Which operators carry a lower bound: 8 electrons in 6 orbitals of Cu(CO)₆⁺ with its Cu–C12 bond stretched to 2.25 Å

Cu(CO)₆⁺, octahedral at the metal, with its Cu–C12 bond stretched from 1.75 to 2.25 Å. Bond lengths in Å: C12–O13 1.15. We keep 8 electrons in 6 localized RHF/6-31G orbitals, and freeze the other 104. Filled in the mean field: 1 = sp(C12), 2 = πx(C12–O13), 3 = πy(C12–O13), 4 = dyz(Cu). Empty: 5 = πx*(C12–O13), 6 = πy*(C12–O13).

Let a_p and b_p remove an up and a down electron from orbital p, and E_pq = a_p†a_q + b_p†b_q. Then H = Σ h_pq E_pq + ½ Σ (pq|rs) (E_pq E_rs − δ_qr E_ps) is defined by these rounded integrals, with h_pq = h_qp and (pq|rs) = (qp|rs) = (rs|pq). Any others are set to zero. That can drop small repulsion integrals, apart from their mean field, which we add to h. With that and the rounding, this H is only a model of the active space. Energies are in millihartree.
h11 = −3496, h22 = −3629, h33 = −3630, h44 = −2950, h55 = −3255, h66 = −3253, h25 = 55, h36 = 55, h46 = 18
(11|11) = 651, (11|22) = 374, (11|33) = 374, (11|44) = 281, (11|55) = 512, (11|66) = 512, (22|22) = 627, (22|33) = 574, (22|44) = 170, (22|55) = 526, (22|66) = 491, (33|33) = 627, (33|44) = 171, (33|55) = 491, (33|66) = 526, (44|44) = 928, (44|55) = 212, (44|66) = 213, (55|55) = 571, (55|66) = 523, (66|66) = 571
(12|12) = 22, (13|13) = 22, (15|15) = 76, (16|16) = 76, (23|23) = 26, (25|25) = 152, (26|26) = 14, (35|35) = 14, (36|36) = 152, (46|46) = 3, (56|56) = 24
(11|25) = 113, (11|34) = −5, (11|36) = 113, (11|46) = −10, (22|25) = −116, (22|34) = 3, (22|36) = −100, (22|46) = −12, (33|25) = −100, (33|34) = 4, (33|36) = −116, (33|46) = −13, (44|25) = 32, (44|34) = 7, (44|36) = 32, (44|46) = 39, (55|25) = 20, (55|36) = 11, (55|46) = −11, (66|25) = 11, (66|36) = 20, (66|46) = −13
(12|15) = 39, (13|14) = −3, (13|16) = 39, (14|16) = −5, (23|26) = −8, (23|35) = −8, (23|56) = 18, (25|34) = −4, (25|36) = 123, (26|35) = 14, (26|56) = 4, (34|36) = −5, (35|56) = 4

E₀ is the lowest energy of this finite-basis H for 8 electrons with total spin 0. ⟨H⟩ is linear in the moments γ_pq = ⟨E_pq⟩ and Γ(pq|rs) = ⟨E_pq E_rs⟩ − δ_qr γ_ps, the spin-free one- and two-electron reduced density matrices (RDMs). As H is real, we can take the state to be real, with γ_pq = γ_qp and Γ(pq|rs) = Γ(rs|pq) = Γ(qp|sr). Minimizing ⟨H⟩ over all values of the moments that meet a chosen set of necessary conditions is a semidefinite program, and gives a lower bound (the variational 2-RDM method, or bootstrap).

Our operators are the excitations E_pq, the triplet excitations M_pq = √6 b_p†a_q, the singlet pairs S_pq = b_q a_p + b_p a_q, the triplet pairs T_pq = √6 a_q a_p, the hole pairs S† and T†, and c_p = √2 a_p and c†. The square roots only clear fractions. Averaging a state over all directions of its spin leaves γ and Γ unchanged, so we always do so, for trial states too. Then γ and Γ determine the averages of our operators' products. Normal ordering gives
⟨E_pq†E_rs⟩ = δ_pr γ_qs + Γ(qp|rs)
⟨M_pq†M_rs⟩ = 3δ_pr γ_qs − Γ(qp|rs) − 2Γ(qs|rp)
⟨S_pq†S_rs⟩ = Γ(pr|qs) + Γ(ps|qr)
⟨T_pq†T_rs⟩ = Γ(pr|qs) − Γ(ps|qr)
For holes, add 2δ_pq w_rs + 2δ_rs w_pq − δ_ps w_rq − δ_rq w_ps to each Γ(pq|rs), where w = δ − γ.

The N-representability conditions that we impose are:
- Sum rules, two for the number of electrons and one for the total spin: Σ γ_pp = 8, Σ_r Γ(pq|rr) = 7γ_pq and Σ_r Γ(pr|rq) = −2γ_pq.
- Box bounds: 0 ≤ γ_pp ≤ 2, 0 ≤ Γ(pp|qq) ≤ 4, and any other γ is within ±1 and Γ within ±2.
- ⟨A†A⟩ ≥ 0 for each single operator A above.
- The square O†O has ⟨O†O⟩ ≥ 0 for every real combination O of the operators in a chosen basis, so that their moment matrix ⟨A†B⟩ is positive semidefinite. It has a block for each type of operator, and the constant 1 counts as type E. Complete blocks give the P (S, T), Q (S†, T†) and G (E, M) conditions.

This H is small enough to diagonalize, so we do that first. To make a trial state, we take the main kets of the exact lowest state, and optimize and round their amplitudes. This trial state, which we don't normalize, gives an upper bound. In its kets, pq creates the singlet pair a_p†b_q† + a_q†b_p†, and pp creates a_p†b_p†.
ψ = 100|11 22 33 44⟩ − 12|11 22 44 66⟩ − 12|11 33 44 55⟩ − 7|11 25 36 44⟩ − 7|22 33 44 55⟩ − 7|22 33 44 66⟩ + 3|11 22 36 44⟩ + 3|11 25 33 44⟩ + 2|11 23 44 56⟩ + 2|11 25 44 66⟩ + 2|11 36 44 55⟩ + 2|11 44 55 66⟩ − |22 36 44 55⟩ − |25 33 44 66⟩
Its energy is U ≈ −17027.518, and its correlation energy, counted from its first ket, is 87. The orbitals hold 1.98, 1.94, 1.94, 2.00, 0.07 and 0.07 electrons. By the gap we mean U minus the lower bound, and by a gain or loss a rise or fall of the lower bound. We also use E₀ to judge our progress and decide when to stop.

We start with all 157 operators in the basis. The bound is then −17033.30, and the gap is 5.78. Adding the T1 and T2 conditions as well, ⟨O†O + OO†⟩ ≥ 0 for every cubic O, would leave 1.650. The question is which of our operators the bound needs, if we let the gap grow to a limit of about 25. Choices are made before rounding, and ties or very near ties are broken arbitrarily. Gains, losses and computed bounds follow from the rounded gaps, so a very small gain or loss shows as zero. Moments, matrix entries, weights and other diagnostics are each rounded from unrounded values, so they can disagree in the last digits, or show as zero when small. Numbers are computed in floating point unless they are called proved. Proved bounds are rounded outwards, and the windows between them come from the printed numbers, as do percentages. By the minimizer we mean the optimal moments, taken near their analytic centre if they aren't unique.

Leaving aside the smallest blocks:
block | operators | gap without it | gap with no other block
E | 37 | 192.8 | 77.0
M | 36 | 6.95 | 1037
S | 21 | 6.80 | 2969
S† | 21 | 19.63 | 2508
T | 15 | 5.78 | 6522
T† | 15 | 7.79 | 6452

The dual solution is a certificate: it writes ⟨H⟩ as the bound plus nonnegative terms, such as weighted squares. A term's slack is its value in ψ, so the slacks add up to the gap and show where the bound, or ψ, falls short. In a tight certificate, an operator's square can therefore have a large weight only if the operator nearly annihilates ψ. A certificate's split into squares isn't unique, so squares that we quote in different places can come from different splits.

These are some of the certificate's main squares:
weight | operator | slack
223 | E25 + 0.66 E36 − 0.4 E33 + 0.99 + … | 2.1
204 | S11† + 0.09 S25† + 0.09 S36† + 0.09 S66† + … | 0.5
157 | M44 + 0.94 M66 + 0.94 M55 + 0.88 M33 + … | 0.3
124 | E36 − 0.21 E22 + 0.2 E11 + 0.21 + … | 0.6
50 | S22† − 0.39 S25† + 0.2 S33† + 0.14 S55† + … | 0.3
48 | S33† − 0.38 S36† + 0.13 S66† − 0.05 S25† + … | 0.2
28 | T26† + T35† + … | 0.3
10 | M25 + 0.99 M36 + 0.47 M43 − 0.43 M66 + … | 0.3
To see why S11† and S66† go together, note that S11†|22 33 44 66⟩ = S66†|11 22 33 44⟩. These kets have amplitudes −7 and 100 in ψ, so they cancel in S11† + 0.07 S66†. Its square averages to 0.020 in ψ, against 0.038 for S11† alone.
The sum M33 + M66 is √6 times the spin-lowering operator of πy(C12–O13) and πy*(C12–O13) together, whose spins largely cancel: its square averages to 0.0090 in ψ, against 0.083 for M66 alone.
Note that S22†|11 33 44 55⟩ = S55†|11 22 33 44⟩. These kets have amplitudes −12 and 100 in ψ, so they cancel in S22† + 0.12 S55†. Its square averages to 0.0045 in ψ, against 0.058 for S22† alone.

We first remove the whole of blocks T, c and c†, which leaves a gap of 5.78. We then try removing each operator in turn, and drop E12, E13, E14, E15, E16, E21, E24, E31, E34, E41, E42, E44, E45, E46, E51, E53, E54, E61, E62, E64, M11, M12, M14, M15, M16, M21, M23, M24, M26, M31, M32, M34, M35, M42, M45, M51, M53, M54, M56, M61, M62, M64, M65, S12, S13, S14, S15, S16, S23, S24, S26, S34, S35, S44, S45, S46, S56, S12†, S13†, S14†, S15†, S16†, S24†, S34†, T12†, T13†, T15†, T24†, T34†, T45† and T46†, which add little. That leaves a gap of 5.89. From here we remove one operator at a time. Removing an operator is like adding an infinite ε to its diagonal entry in the moment matrix. As ε grows, the bound falls at the rate Z, the operator's diagonal entry in the certificate's Gram matrix. But Z shrinks as other operators take over, at first over the range r = −Z/(dZ/dε). So Zr is a rough guide to the loss. It is usually too low, and far too low if the others can't take over fully. One extra solve gives Z and r for every operator, from the interior-point solver's Hessian on the central path at a barrier weight of gap/200. The first time, we try every removal by solving again. After that we try the four with the least Zr, five at random, and those that lost least when last tried. We take the one that loses least, and the tables show it with a random sample of the others that we tried.

Next we remove these, with the gap after each: S25 → 5.92; S36 → 5.96.

With 57 operators left, the gap is 5.96. We try 10 removals, and show 7.
operator | Z | r | Zr | loss
E55 | 17 | 0.0022 | 0.037 | 0.17
E65 | 6.8 | 0.022 | 0.15 | 1.22
E66 | 16 | 0.0025 | 0.040 | 2.42
M41 | 7.3 | 0.0067 | 0.049 | 11.99
M43 | 10 | 0.0040 | 0.040 | 12.15
S35† | 4.5 | 0.029 | 0.13 | 0.25
T16† | 1.3 | 0.033 | 0.043 | 18.12
We remove E55, which counts the electrons in πx*(C12–O13). That makes E11 matter more: its loss rises from 246.1 to 347.

With 56 operators left, the gap is 6.13. We try 11 removals, and show 5.
operator | Z | r | Zr | loss
E32 | 7.9 | 0.022 | 0.17 | 0.39
E56 | 7.4 | 0.024 | 0.18 | 1.36
S26† | 4.6 | 0.028 | 0.13 | 0.27
T14† | 46 | 0.0017 | 0.078 | 18.15
T16† | 1.4 | 0.031 | 0.043 | 18.15
We remove S26†, which puts a singlet pair into πx(C12–O13) and πy*(C12–O13). That makes E22 matter more: its loss rises from 6.54 to 16.31.
The new minimizer has Γ(22|33) = 3.75 (3.80 in ψ). For A = S23†, B = S26† and C = S56†,
⟨A†A⟩ = 2 − γ22 − γ33 + Γ(22|33) + Γ(23|32) = 0.030
⟨A†B⟩ = −γ36 + Γ(22|36) + Γ(23|62) = 0.030, ⟨B†B⟩ = 2 − γ22 − γ66 + Γ(22|66) + Γ(26|62) = 0.036
⟨A†C⟩ = Γ(25|36) + Γ(26|35) = −0.233, ⟨B†C⟩ = −γ25 + Γ(25|66) + Γ(26|65) = −0.05, ⟨C†C⟩ = 2 − γ55 − γ66 + Γ(55|66) + Γ(56|65) = 1.89
So O = A − 0.5B + 0.1C has ⟨O†O⟩ = −0.014, against 0.0033 in ψ.

Next we remove E32, which leaves a gap of 6.74.

With 54 operators left, the gap is 6.74. We try 11 removals, and show 9.
operator | Z | r | Zr | loss
E23 | 7.8 | 0.010 | 0.078 | 0.09
E25 | 214 | 0.23 | 49 | 140.2
M13 | 0.70 | 0.076 | 0.053 | 11.99
S11 | 0.15 | 1.5 | 0.23 | 0.34
S66 | 5.2 | 0.040 | 0.21 | 0.85
S35† | 3.9 | 0.072 | 0.28 | 0.39
T14† | 46 | 0.0018 | 0.083 | 18.12
T16† | 1.3 | 0.036 | 0.047 | 18.12
T25† | 37 | 0.0023 | 0.085 | 1.13
We remove E23, which moves an electron from πy(C12–O13) to πx(C12–O13).
The new minimizer has Γ(23|65) = −0.076 (−0.052 in ψ; coefficient 36 in ⟨H⟩, counting every term with this moment) and Γ(35|65) = −0.017 (−0.001 in ψ; coefficient 8 in ⟨H⟩). For A = E35, B = E56 and C = E23,
⟨A†A⟩ = γ55 + Γ(35|53) = 0.005
⟨A†B⟩ = Γ(35|65) = −0.017, ⟨B†B⟩ = γ66 + Γ(56|65) = 0.082
⟨A†C⟩ = Γ(23|53) = 0.003, ⟨B†C⟩ = Γ(23|65) = −0.076, ⟨C†C⟩ = γ33 + Γ(23|32) = 0.073
So O = A + 0.8B + 0.7C has ⟨O†O⟩ = −0.015, against 0.012 in ψ.

With 53 operators left, the gap is 6.83. We try 12 removals, and show 5.
operator | Z | r | Zr | loss
E43 | 42 | 0.0038 | 0.16 | 42.1
S11 | 0.12 | 1.9 | 0.23 | 0.32
S22 | 0.15 | 1.3 | 0.20 | 0.37
S35† | 3.9 | 0.078 | 0.30 | 0.41
T16† | 1.3 | 0.038 | 0.049 | 18.11
We remove S11, which takes a singlet pair from sp(C12).
The new minimizer has Γ(25|25) = −0.2757 (−0.23 in ψ; coefficient 152 in ⟨H⟩), Γ(26|26) = −0.061 (0.00 in ψ; coefficient 14 in ⟨H⟩), Γ(11|11) = 1.97, Γ(12|12) = 0.026, Γ(15|15) = −0.151, Γ(16|16) = −0.152, Γ(22|22) = 1.91, Γ(55|55) = 0.0499, Γ(56|56) = 0.0100 and Γ(66|66) = 0.050. For O = S55 + 0.3 S66 + 0.15 S22 + 0.1 S11,
⟨O†O⟩ = 2Γ(55|55) + 0.18Γ(66|66) + 0.045Γ(22|22) + 0.02Γ(11|11) + 1.2Γ(56|56) + 0.6Γ(25|25) + 0.4Γ(15|15) + 0.18Γ(26|26) + 0.12Γ(16|16) + 0.06Γ(12|12) = 0.2342 (diagonal) − 0.2415 (cross terms) = −0.0073, against 0.018 in ψ.

Next we remove S22, which leaves a gap of 7.54.

With 51 operators left, the gap is 7.54. We try 12 removals, and show 6.
operator | Z | r | Zr | loss
E56 | 0.79 | 0.14 | 0.11 | 1.03
M41 | 6.8 | 0.0089 | 0.061 | 11.99
S33 | 0.16 | 1.6 | 0.26 | 0.50
S66 | 5.5 | 0.11 | 0.61 | 1.07
S35† | 3.7 | 0.078 | 0.29 | 0.37
S66† | 2.9 | 5.7 | 17 | 189.7
We remove S35†, which puts a singlet pair into πy(C12–O13) and πx*(C12–O13). That makes E33 matter more: its loss rises from 11.71 to 46.1.
The new minimizer has Γ(22|33) = 3.74 (3.80 in ψ) and Γ(23|35) = −0.026 (−0.043 in ψ; coefficient −16 in ⟨H⟩). For A = S23†, B = S35† and C = S56†,
⟨A†A⟩ = 2 − γ22 − γ33 + Γ(22|33) + Γ(23|32) = 0.032
⟨A†B⟩ = −γ25 + Γ(23|35) + Γ(25|33) = 0.032, ⟨B†B⟩ = 2 − γ33 − γ55 + Γ(33|55) + Γ(35|53) = 0.032
⟨A†C⟩ = Γ(25|36) + Γ(26|35) = −0.24, ⟨B†C⟩ = −γ36 + Γ(35|56) + Γ(36|55) = −0.05, ⟨C†C⟩ = 2 − γ55 − γ66 + Γ(55|66) + Γ(56|65) = 1.88
So O = A − 0.6B + 0.1C has ⟨O†O⟩ = −0.018, against 0.0055 in ψ.

With 50 operators left, the gap is 7.91. We try 13 removals, and show 9.
operator | Z | r | Zr | loss
E56 | 0.82 | 0.10 | 0.082 | 1.01
M13 | 0.74 | 0.082 | 0.061 | 11.99
M33 | 108 | 0.15 | 16 | 21.45
M41 | 6.8 | 0.0092 | 0.063 | 11.99
M55 | 120 | 0.072 | 8.6 | 91.4
S33 | 0.17 | 1.6 | 0.27 | 0.56
S55† | 3.1 | 4.9 | 15 | 152.2
T16† | 1.3 | 0.044 | 0.057 | 18.09
T35† | 29 | 0.14 | 4.1 | 2.27
We remove S33, which takes a singlet pair from πy(C12–O13).
The new minimizer has Γ(56|56) = −0.060 (0.01 in ψ; coefficient 24 in ⟨H⟩), Γ(33|33) = 1.90, Γ(35|35) = −0.09, Γ(36|36) = −0.28, Γ(55|55) = 0.07 and Γ(66|66) = 0.054. For O = S66 + 0.7 S55 + 0.2 S33,
⟨O†O⟩ = 2Γ(66|66) + 0.98Γ(55|55) + 0.08Γ(33|33) + 2.8Γ(56|56) + 0.8Γ(36|36) + 0.56Γ(35|35) = 0.108 + 0.069 + 0.152 − 0.168 − 0.224 − 0.050 = −0.113, against 0.11 in ψ.

With 49 operators left, the gap is 8.47. We try 10 removals, and show 6.
operator | Z | r | Zr | loss
E36 | 213 | 0.24 | 51 | 169.7
E63 | 16 | 2.4 | 38 | 62.2
M13 | 0.82 | 0.077 | 0.063 | 11.99
M41 | 6.7 | 0.010 | 0.067 | 11.99
S66 | 3.2 | 0.21 | 0.67 | 0.55
T56† | 0.16 | 2.5 | 0.40 | 0.78
We remove S66, which takes a singlet pair from πy*(C12–O13).
The new minimizer has Γ(56|56) = −0.096 (0.01 in ψ; coefficient 24 in ⟨H⟩), Γ(55|55) = 0.05 and Γ(66|66) = 0.05. For O = S55 + S66,
⟨O†O⟩ = 2Γ(55|55) + 2Γ(66|66) + 4Γ(56|56) = 0.10 + 0.10 − 0.38 = −0.18, against 0.19 in ψ.

Next we remove S55, which leaves a gap of 9.02.

With 47 operators left, the gap is 9.02. We try 13 removals, and show 7.
operator | Z | r | Zr | loss
E22 | 33 | 0.29 | 10 | 34.8
M13 | 0.81 | 0.084 | 0.068 | 11.99
M41 | 6.4 | 0.011 | 0.070 | 11.99
S45† | 41 | 0.0087 | 0.36 | 3.89
T14† | 52 | 0.0022 | 0.11 | 18.11
T23† | 33 | 0.031 | 1.0 | 0.71
T56† | 0.16 | 2.4 | 0.38 | 0.70
We remove T56†, which puts a triplet pair into πx*(C12–O13) and πy*(C12–O13).
The new minimizer has Γ(22|33) = 3.74 (3.80 in ψ) and Γ(23|32) = −1.85 (−1.89 in ψ; coefficient 26 in ⟨H⟩). For A = T23† and B = T56†,
⟨A†A⟩ = 6 − 3γ22 − 3γ33 + Γ(22|33) − Γ(23|32) = 0.004
⟨A†B⟩ = Γ(25|36) − Γ(26|35) = −0.40, ⟨B†B⟩ = 6 − 3γ55 − 3γ66 + Γ(55|66) − Γ(56|65) = 5.57
So O = A + 0.1B has ⟨O†O⟩ = −0.020, against 0.012 in ψ.

Next we remove T23†, which leaves a gap of 9.73.

With 45 operators left, the gap is 9.73. We try 11 removals, and show 6.
operator | Z | r | Zr | loss
M33 | 99 | 0.10 | 10 | 190.7
M41 | 6.1 | 0.012 | 0.073 | 11.98
M52 | 0.37 | 1.8 | 0.67 | 0.83
T25† | 33 | 0.0042 | 0.14 | 1.53
T35† | 19 | 0.10 | 1.9 | 0.95
T36† | 32 | 0.0042 | 0.13 | 1.53
We remove M52, which moves an electron from πx(C12–O13) to πx*(C12–O13) and flips its spin.
The new minimizer has Γ(23|35) = 0.00 (−0.04 in ψ; coefficient −16 in ⟨H⟩) and Γ(25|25) = −0.28 (−0.23 in ψ; coefficient 152 in ⟨H⟩). For A = M25, B = M33 and C = M52,
⟨A†A⟩ = 3γ55 − 2Γ(22|55) − Γ(25|52) = 0.127
⟨A†B⟩ = −2Γ(23|35) − Γ(25|33) = −0.062, ⟨B†B⟩ = 3γ33 − 3Γ(33|33) = 0.07
⟨A†C⟩ = −3Γ(25|25) = 0.85, ⟨B†C⟩ = −2Γ(23|35) − Γ(25|33) = −0.06, ⟨C†C⟩ = 3γ22 − 2Γ(22|55) − Γ(25|52) = 5.66
So O = A + 0.5B − 0.14C has ⟨O†O⟩ = −0.036, against 0.031 in ψ.

With 44 operators left, the gap is 10.56. We try 14 removals, and show 7.
operator | Z | r | Zr | loss
E65 | 6.3 | 0.23 | 1.4 | 23.9
M41 | 5.9 | 0.014 | 0.083 | 11.98
M43 | 18 | 0.016 | 0.29 | 46.6
M63 | 0.39 | 2.0 | 0.78 | 1.28
S44† | 162 | 0.00090 | 0.15 | 6.02
T14† | 53 | 0.0023 | 0.12 | 18.13
T25† | 28 | 0.0060 | 0.17 | 1.67
We remove M63, which moves an electron from πy(C12–O13) to πy*(C12–O13) and flips its spin.
The new minimizer has Γ(36|36) = −0.30 (−0.23 in ψ; coefficient 152 in ⟨H⟩) and Γ(23|62) = −0.016 (−0.043 in ψ; coefficient −16 in ⟨H⟩). For A = M36, B = M22 and C = M63,
⟨A†A⟩ = 3γ66 − 2Γ(33|66) − Γ(36|63) = 0.119
⟨A†B⟩ = −Γ(22|36) − 2Γ(23|62) = −0.041, ⟨B†B⟩ = 3γ22 − 3Γ(22|22) = 0.07
⟨A†C⟩ = −3Γ(36|36) = 0.89, ⟨B†C⟩ = −Γ(22|36) − 2Γ(23|62) = −0.04, ⟨C†C⟩ = 3γ33 − 2Γ(33|66) − Γ(36|63) = 5.65
So O = A + 0.3B − 0.15C has ⟨O†O⟩ = −0.036, against 0.022 in ψ.

With 43 operators left, the gap is 11.84. We try 12 removals, and show 6.
operator | Z | r | Zr | loss
E35 | 53 | 0.010 | 0.53 | 1.87
E63 | 17 | 2.8 | 48 | 82.7
S33† | 57 | 0.53 | 30 | 166.8
T16† | 1.7 | 0.045 | 0.077 | 18.2
T25† | 27 | 0.0076 | 0.21 | 1.81
T35† | 27 | 0.35 | 9.5 | 3.34
We remove T25†, which puts a triplet pair into πx(C12–O13) and πx*(C12–O13).
The new minimizer has Γ(23|56) = −0.07 (0.00 in ψ; coefficient 36 in ⟨H⟩) and γ55 = 0.090 (0.066 in ψ). For A = T25† and B = T36†,
⟨A†A⟩ = 6 − 3γ22 − 3γ55 + Γ(22|55) − Γ(25|52) = 0
⟨A†B⟩ = Γ(23|56) − Γ(26|53) = −0.069, ⟨B†B⟩ = 6 − 3γ33 − 3γ66 + Γ(33|66) − Γ(36|63) = 0
So O = A + B has ⟨O†O⟩ = −0.14, against 0.004 in ψ.

Next we remove T36†, which leaves a gap of 13.65.

With 41 operators left, the gap is 13.65. We try 10 removals, and show 6.
operator | Z | r | Zr | loss
1 | 462 | 0.0058 | 2.7 | 71.8
S45† | 31 | 0.012 | 0.37 | 3.84
T14† | 55 | 0.0028 | 0.15 | 18.2
T16† | 1.9 | 0.048 | 0.091 | 18.2
T26† | 27 | 0.36 | 10 | 3.29
T35† | 27 | 0.33 | 8.9 | 3.29
We remove T26†, which puts a triplet pair into πx(C12–O13) and πy*(C12–O13).
The new minimizer has Γ(23|65) = −0.12 (−0.05 in ψ; coefficient 36 in ⟨H⟩) and γ66 = 0.098 (0.066 in ψ). For A = T26† and B = T35†,
⟨A†A⟩ = 6 − 3γ22 − 3γ66 + Γ(22|66) − Γ(26|62) = 0.14
⟨A†B⟩ = Γ(23|65) − Γ(25|63) = −0.23, ⟨B†B⟩ = 6 − 3γ33 − 3γ55 + Γ(33|55) − Γ(35|53) = 0.16
So O = A + B has ⟨O†O⟩ = −0.16, against 0.010 in ψ.

Next we remove T35†, which leaves a gap of 16.94.

With 39 operators left, the gap is 16.94. We try 12 removals, and show 7.
operator | Z | r | Zr | loss
E52 | 18 | 2.1 | 38 | 86.3
E66 | 31 | 0.021 | 0.65 | 10.20
M13 | 1.1 | 0.10 | 0.11 | 11.98
M41 | 6.6 | 0.018 | 0.12 | 11.98
M43 | 18 | 0.023 | 0.41 | 47.8
S44† | 160 | 0.0014 | 0.22 | 6.03
S45† | 32 | 0.013 | 0.42 | 3.89
We remove S45†, which puts a singlet pair into dyz(Cu) and πx*(C12–O13).
The new minimizer has Γ(46|55) = −1.99 (0.00 in ψ; coefficient −22 in ⟨H⟩). For A = S45† and B = S56†,
⟨A†A⟩ = 2 − γ44 − γ55 + Γ(44|55) + Γ(45|54) = 0.00
⟨A†B⟩ = −γ46 + Γ(45|56) + Γ(46|55) = −1.01, ⟨B†B⟩ = 2 − γ55 − γ66 + Γ(55|66) + Γ(56|65) = 1.94
So O = A + 0.4B has ⟨O†O⟩ = −0.50, against 0.30 in ψ.

Every removal that we try now would take the gap past our limit, so we stop. A check of all the removals shows that the cheapest, of S44†, would raise it to 26.84. We end with these 38 operators, for which the bound is −17048.35 and the gap is 20.83:
Block E: 1, E11, E22, E25, E26, E33, E35, E36, E43, E52, E56, E63, E65, E66
Block M: M13, M22, M25, M33, M36, M41, M43, M44, M46, M55, M66
Block S†: S11†, S22†, S23†, S25†, S33†, S36†, S44†, S46†, S55†, S56†, S66†
Block T†: T14†, T16†

Losses don't add. Two operators that can stand in for each other lose more together than the sum, and two that need each other lose less. We try a random 40 of the 392 pairs that share an orbital or a block. These are the three that lose most relative to the sum, the two that lose least, and three more at random:
A | B | without A | without B | without both
E25 | M55 | 429 | 102.3 | 473
E35 | M55 | 15.9 | 102.3 | 256.2
E35 | S23† | 15.9 | 60.4 | 76.1
M13 | M41 | 12.0 | 12.0 | 12.0
M25 | S56† | 257.1 | 60.4 | 319
M36 | S33† | 270.3 | 165.4 | 438
M46 | M55 | 25.4 | 102.3 | 259.1
M46 | T16† | 25.4 | 14.4 | 50.7

The sum-of-squares certificate for the conditions that we chose, rounded to rational numbers and verified in exact arithmetic, proves E₀ ≥ −17048.36. These are some of its main squares:
weight | operator | slack
246 | E25 − 0.42 E33 + 0.4 E36 + 0.87 + … | 2.5
202 | E36 − 0.3 E22 + 0.24 E11 + 0.32 + … | 1.7
187 | S11† + 0.1 S25† + 0.1 S36† + 0.1 S55† + … | 1.3
170 | M44 + 0.85 M33 + 0.81 M22 + 0.8 M55 + … | 0.7
81 | S22† − 0.36 S25† + 0.15 S55† + 0.08 S33† + … | 0.9
72 | E66 + 0.74 E33 + 0.51 E11 − 3 + … | 1.2
Note that S11†|22 33 44 55⟩ = S55†|11 22 33 44⟩. These kets have amplitudes −7 and 100 in ψ, so they cancel in S11† + 0.07 S55†. Its square averages to 0.020 in ψ, against 0.038 for S11† alone.

With the trial state, we have proved −17048.36 ≤ E₀ ≤ −17027.51, a window of 20.85, or 24% of ψ's correlation energy. Our earlier diagonalization gave E₀ ≈ −17028.57, so the lower bound is off by 19.79 and the upper by 1.06.